Certified correlations of the spin-1 Heisenberg J₁–J₂ chain with three-site exchange

Each site n ∈ ℤ has a spin Sₙ of length 1 (ħ = 1), and

H = Σₙ [Sₙ·Sₙ₊₁ + Sₙ·Sₙ₊₂ − 0.25 {Sₙ·Sₙ₊₁, Sₙ₊₁·Sₙ₊₂}],

where braces are an anticommutator. Bound the mean of O = Sₙ·Sₙ₊₃, averaged over n, in every ground state, and then other correlations.

Bounds are rounded outwards (lower ones down, upper ones up). Widths come from the printed bounds.

The spectrum of O runs from −2 to 1. A matrix-product state of bond dimension χ = 48 has energy at most U = −1.8677 per site. A ground state of H is a trial state for H + tΣₙO, so if that operator's energy is at least L(t), then t⟨O⟩ ≥ L(t) − U.

For t = 0.25, that operator is the sum of the translates of

K = 0.05 S₁·S₂ + 0.45 S₂·S₃ + 0.5 S₃·S₄ + 0.25 S₁·S₃ + 0.5 S₂·S₄ + 0.25 S₃·S₅ − 0.1 {S₁·S₂, S₂·S₃} − 0.05 {S₂·S₃, S₃·S₄} − 0.1 {S₃·S₄, S₄·S₅} + 0.125 S₁·S₄ + 0.125 S₂·S₅.

The lowest sectors of K begin at −1.813 for total spin 0, −1.8663 for 1 and −1.661 for 2. So ⟨O⟩ ≥ (−1.867 + 1.8677)/0.25 ≥ 0.002.

For t = −0.25, take

K = 0.1 S₁·S₂ + 0.4 S₂·S₃ + 0.4 S₃·S₄ + 0.1 S₄·S₅ + 0.4 S₁·S₃ + 0.2 S₂·S₄ + 0.4 S₃·S₅ − 0.1 {S₁·S₂, S₂·S₃} − 0.05 {S₂·S₃, S₃·S₄} − 0.1 {S₃·S₄, S₄·S₅} − 0.125 S₁·S₄ − 0.125 S₂·S₅.

The lowest sectors of K begin at −2.005 for total spin 0, −2.056 for 1 and −1.886 for 2. So ⟨O⟩ ≤ (−2.056 + 1.8677)/(−0.25) ≤ 0.754.

Averaged over translations, any state's density matrix on S₁…S₆ has equal marginals on its first and last five spins. Minimizing the energy over all such matrices, at round values of t picked with hindsight from the optimization below, gives:

t | L(t) | ⟨O⟩
−0.5 | −2.244 | ≤ 0.753
−0.2 | −2.0178 | ≤ 0.751
−0.1 | −1.9557 | ≤ 0.880
0.1 | −1.8666 | ≥ 0.011
0.2 | −1.8471 | ≥ 0.103
0.5 | −1.925 | ≥ −0.115

With t optimized for each side, and shown rounded, the interval closes as follows. Each row rests on separate certificates, which are not printed. Widths are fractions of the operator's spectral range.

cluster | L(0) | best t (lower, upper) | ⟨O⟩ | width | time
S₁…S₄ | −1.942 | 0.135, −0.58 | −0.113 to 0.803 | 31% | 0.06 s
S₁…S₅ | −1.905 | 0.141, −0.303 | 0.079 to 0.734 | 22% | 0.1 s
S₁…S₆ | −1.905 | 0.1944, −0.303 | 0.103 to 0.734 | 21% | 0.2 s

Without any U, S₁…S₆ allows −2 to 1; with U = −0.946 (χ = 1), −1.474 to 1; with U = −1.777 (χ = 2), −0.235 to 0.906; with U = −1.816 (χ = 4), −0.111 to 0.853.

The same method bounds other means. The last two columns, from the density matrix that gives L(0) and from the trial state, are uncertified.

operator | spectral range | proved on S₁…S₆ | width | at L(0) | trial state
Sₙ·Sₙ₊₁ | 3 | −1.230 to −0.967 | 8.8% | −1.099 | −1.156
Sₙ·Sₙ₊₂ | 3 | −0.398 to 0.177 | 19% | −0.127 | 0.042
{Sₙ·Sₙ₊₁, Sₙ₊₁·Sₙ₊₂} | 7 | 2.003 to 3.264 | 18% | 2.712 | 3.015
(Sₙ·Sₙ₊₁)² | 3 | 1.344 to 1.749 | 14% | 1.520 | 1.629
Sₙ·Sₙ₊₃ | 3 | 0.103 to 0.734 | 21% | 0.452 | 0.221
Sₙ·Sₙ₊₄ | 3 | −0.506 to 0.177 | 23% | −0.127 | −0.133

The signs of ⟨Sₙ·Sₙ₊₂⟩ and ⟨Sₙ·Sₙ₊₄⟩ stay open.